Free energy of the spin-½ Ising ferromagnet in a tilted field on the edge-decorated honeycomb lattice with two types of bond at T = 4

The infinite edge-decorated honeycomb lattice has sites A to E in each cell (x,y). With a bare letter meaning cell 0, the bonds of type 1 are the translates of A–B, A–C and A–E(0,−1); those of type 2 are the translates of B–D(−1,0), C–D and D–E. Each site has Pauli matrices X, Y, Z, and H is the sum of −ZᵢZⱼ over bonds of type 1, −2 ZᵢZⱼ over bonds of type 2 and −Xᵢ − 2 Zᵢ over sites. Bound f = −T ln tr e^(−H/T) per site.

Bounds are rounded outwards (lower ones down, upper ones up). Gaps and their scale Δ come from the printed numbers, and Δ is rounded up.

Cover the lattice with copies of a tile of N sites. The product of their Gibbs states gives Nf ≤ −T ln tr e^(−H_tile/T) + ⟨cut bonds⟩ (Gibbs–Bogoliubov). For a lower bound, put bonds related by H's symmetries in one class, and divide each coupling in the tile by the share of its class that the tiles keep. H is then the mean of that tiling's symmetric images, and as f is concave in H, Nf is at least the scaled tile's free energy.

The tile 1 = A, 2 = C, 3 = D, 4 = E, 5 = B(1,0) has the trace e^(4.39) + e^(2.83) + e^(2.35) + e^(2.35) + e^(1.92) + … ≈ 150.3, and the cut bonds add −0.785, so f ≤ −4.1671. Scaling 1–2 by 3 makes the trace e^(4.87) + e^(2.83) + e^(2.82) + e^(2.42) + e^(1.84) + … ≈ 208.57, so f ≥ −4.2723.

These are the bounds from the tiles found to keep the most squared coupling, with times that leave out that search.
N | bonds kept | f ≥ | f ≤ | time
5 | 4 of 6 | −4.2723 | −4.1671 | 0.01 s
10 | 9 of 12 | −4.2517 | −4.1841 | 2 s

Now order the sites by y, then x, then letter. Give each a shield, a few earlier sites, and let h be its bonds to earlier sites plus its field. By strong subadditivity, f is at least the mean over sites of ⟨h⟩ − T[S(site and shield) − S(shield)]. Each term alone is at least −T ln λmax(R), where R is e^(−h/T) traced over the site.
A has the earlier neighbour E(0,−1), and R has eigenvalues 2.126, 2.658. Its shield then grows by D(−1,0), E(1,−1), E(−1,0).
B has the earlier neighbours A, D(−1,0), and R has eigenvalues 2.126 (×2), 2.658, 3.857.
C has the earlier neighbour A, and R has eigenvalues 2.126, 2.658. Its shield then grows by E(1,−1), E(−1,0), E(2,−1).
D has the earlier neighbour C, and R has eigenvalues 2.063, 3.160. Its shield then grows by E(1,−1), E(−1,0), E(2,−1).
E has the earlier neighbour D, and R has eigenvalues 2.063, 3.160. Its shield then grows by E(−1,0), E(2,−1), E(1,−1).
So −(4/5) ln(2.658 × 3.857 × 2.658 × 3.160 × 3.160) gives f ≥ −4.49. The Markov entropy decomposition instead minimizes that mean over density matrices that agree wherever their images under H's symmetries overlap, with shields grown to k sites. Its gap to the best tiling's f ≤ −4.1841 is given relative to Δ = 1.45, the most that the best lower bound lets f lie below −T ln 2.
k | unknown averages | f ≥ | gap/Δ | time
1 | 35 | −4.2274 | 3.0% | 0.1 s
2 | 115 | −4.2187 | 2.4% | 0.1 s
3 | 453 | −4.2186 | 2.4% | 0.4 s
4 | 1657 | −4.2186 | 2.4% | 8 s

These are some uncertified averages in the density matrices that attain those bounds.
average | k = 1 | k = 2 | k = 4
⟨ZZ⟩ on A, B | 0.652 | 0.634 | 0.634
⟨ZZ⟩ on B, D(−1,0) | 0.736 | 0.741 | 0.741
⟨X⟩ on A | 0.181 | 0.181 | 0.181
⟨Z⟩ on A | 0.745 | 0.757 | 0.757
⟨X⟩ on B | 0.178 | 0.177 | 0.177
⟨Z⟩ on B | 0.760 | 0.768 | 0.768
⟨X⟩ on D | 0.141 | 0.143 | 0.143
⟨Z⟩ on D | 0.850 | 0.858 | 0.858
⟨ZZ⟩ on A, D(−1,0) | 0.874 | 0.661 | 0.661

For comparison, the high-temperature series −T ln 2 − 4T⁻¹ − (36/5)T⁻² − (193/15)T⁻³ is no bound. It is set beside the bounds on f here.
T | k = 2 ≥ | tiles ≤ | series
16 | −11.372 | −11.361 | −11.372
8 | −6.177 | −6.157 | −6.183
4 | −4.219 | −4.184 | −4.424
2 | −3.904 | −3.884 | −6.795
1 | −3.893 | −3.885 | −24.760